Sturmian bounds for H₄³⁺ as a piece of the square lattice

Nuclei 1–4, each of charge 1, are fixed in the xy plane at (0,0), (1,0), (1,1) and (2,1), in units of 4. An electron in ℝ³, at distances r₁, …, r₄ from them, has H = −½Δ − 1/r₁ − 1/r₂ − 1/r₃ − 1/r₄ in atomic units. We enclose its ground energy E.

Bounds are rounded outwards (lower ones down, upper ones up), and the ratios Mv/v up for E's lower bound and down for its upper one. Gaps and percentages of −E come from the printed bounds.

The point group C₂h makes the sites within {1,4} and {2,3} equivalent. The table gives the distances Rᵢⱼ, the potential of the other charges Zⱼ, and ⟨H⟩ (rounded up) in each nucleus's own 1s orbital. Distances, overlaps and matrices are shown rounded, but used unrounded.
site | to 1 | to 2 | to 3 | to 4 | Σ Zⱼ/Rᵢⱼ | 1s energy
1 | 0 | 4 | 5.66 | 8.94 | 0.539 | −1.03
2 | 4 | 0 | 4 | 5.66 | 0.677 | −1.17
Site 2 gives E ≤ −1.17, and merging all 4 units of charge gives E ≥ −8.

In the inner product of −½Δ + k²/2, k/rᵢ = Σₙ Pᵢₙ/n, where Pᵢₙ projects on the n² Sturmians of shell n about site i (hydrogen orbitals, all with exponent k). So H ≥ −k²/2 exactly when K = Σ ZᵢPᵢₙ/n is at most k (Birman–Schwinger). Past shell N, replacing 1/n by 1/(N+1) raises K and gives a lower bound on E, while replacing it by 0 gives an upper bound. As Σₙ Pᵢₙ = 1, either leaves a finite matrix.

For N = 1, K ≤ 2 + ½Σ ZᵢPᵢ₁, and that sum's nonzero eigenvalues are those of Mᵢⱼ = S(Rᵢⱼ)Zⱼ, with the overlap S(R) = (1+kR)e^(−kR). For a positive v, the top one lies between the least and greatest (Mv)ᵢ/vᵢ (Collatz–Wielandt). At k = 2.55, S(4) = 0.00042 and the rest are under 0.0005. With v = 1 the greatest ratio is 1.001. So K ≤ 2 + 1.001/2 ≤ 2.55, and E ≥ −3.25125.
For the upper bound, K ≥ Σ ZᵢPᵢ₁. At k = 1.1, S(4) = 0.066, S(5.66) = 0.014 and S(8.94) = 0.00058. Here are M, with its columns summed over equivalent sites, and a v:
M | 1,4 | 2,3 | v | Mv/v
1 | 1.001 | 0.081 | 1 | 1.161
2 | 0.081 | 1.066 | 2 | 1.106
So K reaches 1.106 ≥ 1.1, and E ≤ −0.605.

More shells, with k tuned, give these bounds in interval arithmetic. Only functions invariant under C₂h are needed, as the ground state is positive.
N | functions | tail 4/(N+1) | lower | upper | gap/(−E) | time
1 | 2 | 2 | −3.13 | −0.62 | 203% | 10 ms
2 | 8 | 4/3 | −2.01 | −0.73 | 104% | 10 ms
3 | 20 | 1 | −1.56 | −0.91 | 53% | 10 ms
4 | 40 | 4/5 | −1.38 | −1.05 | 27% | 20 ms
6 | 112 | 4/7 | −1.276 | −1.189 | 7.0% | 30 ms
8 | 240 | 4/9 | −1.254 | −1.216 | 3.1% | 70 ms
12 | 728 | 4/13 | −1.244 | −1.232 | 0.97% | 0.5 s
16 | 1632 | 4/17 | −1.2414 | −1.2357 | 0.46% | 3.0 s
17 | 1938 | 2/9 | −1.2410 | −1.2362 | 0.39% | 4.2 s
From N = 8 to 17 the gap falls like N^−2.7. The upper bound passes site 2's −1.17 by N = 6. An uncertified Ritz calculation in 208 Gaussians gives −1.2391.

A cut only misprices the weight beyond it. Here, uncertified, are the N = 17 trial state's weights ⟨Pᵢₙ⟩ in percent, the Gaussians' ⟨1/rᵢ⟩ = −∂E/∂Zᵢ, and the same derivative of the N = 2 lower bound.
site | n=1 | 2 | 3 | 4 | 5 | 6 | 7 | n>7 | ⟨1/rᵢ⟩ | at N=2
1 | 2.3 | 3.5 | 10.6 | 22.6 | 24.1 | 13.4 | 7.3 | 16.2 | 0.238 | 0.844
2 | 36.8 | 16.0 | 13.3 | 14.5 | 9.5 | 3.0 | 1.8 | 5.1 | 0.587 | 1.14
So ⟨−½Δ⟩ ≈ −1.239 + 2×0.238 + 2×0.587 ≈ 0.41. Cutting only some sites from 12 shells to 2 drops the lower bound from −1.244 to −1.671 for {1,4} (35% of −E) and −1.537 for {2,3} (24%).

Multiplying every length by t, at N = 12, with the nuclear repulsion U ≥ 1.215/t:
t | E | gap/(−E) | E + U at least
0.25 | [−3.1613, −3.1588] | 0.079% | 1.69
0.5 | [−2.0083, −2.0042] | 0.20% | 0.421
0.75 | [−1.5132, −1.5063] | 0.46% | 0.106
1 | [−1.244, −1.232] | 0.97% | −0.0290
1.25 | [−1.083, −1.062] | 2.0% | −0.111
1.5 | [−0.981, −0.949] | 3.4% | −0.171
2 | [−0.869, −0.808] | 7.5% | −0.262